An electron in a disc with a harmonic potential: Temple and Lehmann bounds

In effective atomic units, H = −½∇² + 0.00125r² acts in the 2D continuum region r < 6, with ψ = 0 at r = 6. States go as e^(imφ). Enclose E, the lowest level with m = −3. Levels are counted within that sector.

Bounds, including intermediate ones, are rounded outwards (lower ones down, upper ones up). Gaps and percentages come from the printed numbers.

If E < ρ ≤ E₂, the second level, then (H − E)(H − ρ) ≥ 0. That gives Temple's E ≥ ⟨H⟩ − variance/(ρ − ⟨H⟩) whenever ⟨H⟩ < ρ. Since 0.00125r² ≥ 0, and the second level without it is at least 1.323, E₂ ≥ 1.323. Rounding down, take ρ = 1.32.

Put r = 6x and write the radial function as r³ f(x). On 0 < x < 1,
  Hf = [−25x f″ − 175f′ + 81x³ f]/(1800x).
The measure is x⁷ dx, and f needs f(1) = 0. The first three basis functions are
  f₁ = 1 − x²,  Hf₁ = 2/9 + (9/200)x² − (9/200)x⁴
  f₂ = x² − x⁴,  Hf₂ = −2/9 + (5/9)x² + (9/200)x⁴ − (9/200)x⁶
  f₃ = x⁴ − x⁶,  Hf₃ = −(5/9)x² + x⁴ + (9/200)x⁶ − (9/200)x⁸
i, j | ⟨fᵢ, fⱼ⟩ | ⟨fᵢ, Hfⱼ⟩ | ⟨Hfᵢ, Hfⱼ⟩
1, 1 | 1/120 | 727/126000 | 2363147/362880000
1, 2 | 1/210 | 2321/604800 | 1166089/181440000
2, 2 | 1/336 | 907/302400 | 5764187/777600000
1, 3 | 1/336 | 827/302400 | ≈0.00636910439
2, 3 | 1/504 | 1027/432000 | ≈0.00796519213
3, 3 | 1/720 | 2813/1386000 | ≈0.00900939711

Alone, f₁ has ⟨H⟩ = 727/1050 ≈ 0.692 and variance 0.3021. Subtracting 0.3021/0.628 ≈ 0.481 gives E ≥ 0.211.
The 2×2 secular equation ε² − 2.642593ε + 1.212826 ≈ 0 has roots 0.59123 and 2.0514 (rounded up), so E ≤ 0.59123. Lehmann's vector, which maximizes the Temple bound, is near
  f = 7f₁ − 5f₂ = 7 − 12x² + 5x⁴,
  Hf = 8/3 − (4433/1800)x² − (27/50)x⁴ + (9/40)x⁶,
with ⟨H⟩ = 3741/6275 ≈ 0.5962 and variance 0.009607. Subtracting 0.009607/0.7238 ≈ 0.0133 gives E ≥ 0.5829.
The 3×3 secular equation ε³ − 6.74030ε² + 10.3026ε − 3.92496 ≈ 0 has roots 0.58630, 1.4117 and 4.7424 (rounded up), so E ≤ 0.58630. Lehmann's vector is near
  f = 19f₁ − 22f₂ + 7f₃ = 19 − 41x² + 29x⁴ − 7x⁶,
  Hf = 82/9 − (27461/1800)x² + (1031/200)x⁴ + (261/200)x⁶ − (63/200)x⁸,
with ⟨H⟩ = 152227/259050 ≈ 0.587636 and variance 0.001114. Subtracting 0.001114/0.7324 ≈ 0.001521 gives E ≥ 0.58611.

More polynomials close the gap, which is given relative to Δ = E₂ − E ≈ 0.755:
functions | Ritz upper | Temple with Ritz's vector | Lehmann lower | gap/Δ | seconds
1 | 0.70 | 0.21 | 0.21 | 0.65 | 0.001
2 | 0.5913 | 0.5483 | 0.5833 | 0.011 | 0.002
3 | 0.58630 | 0.58425 | 0.58613 | 2.3e-4 | 0.003
4 | 0.5861876 | 0.5861502 | 0.5861835 | 5.4e-6 | 0.005
6 | 0.58618646742 | 0.58618646571 | 0.58618646708 | 4.5e-10 | 0.007

The lower bound that each floor gives, with three functions (the last is min Hψ/ψ for a polynomial with one node):
floor | ρ | Lehmann
potential's minimum | 1.323 | 0.586137
local energy | 1.34 | 0.586164
At ρ = 1.32, raising the lower bound from 0.58613 to 0.58618646708 closes 33% of the 3-function gap.

The sector's lowest level of H + gr² is concave in g, with slope ⟨r²⟩. Local-energy bounds put it above 0.602730 at g = 0.001, above 0.569543 at g = −0.001 and below 0.586187 at g = 0. The two chords give 16.54 ≤ ⟨r²⟩ ≤ 16.65.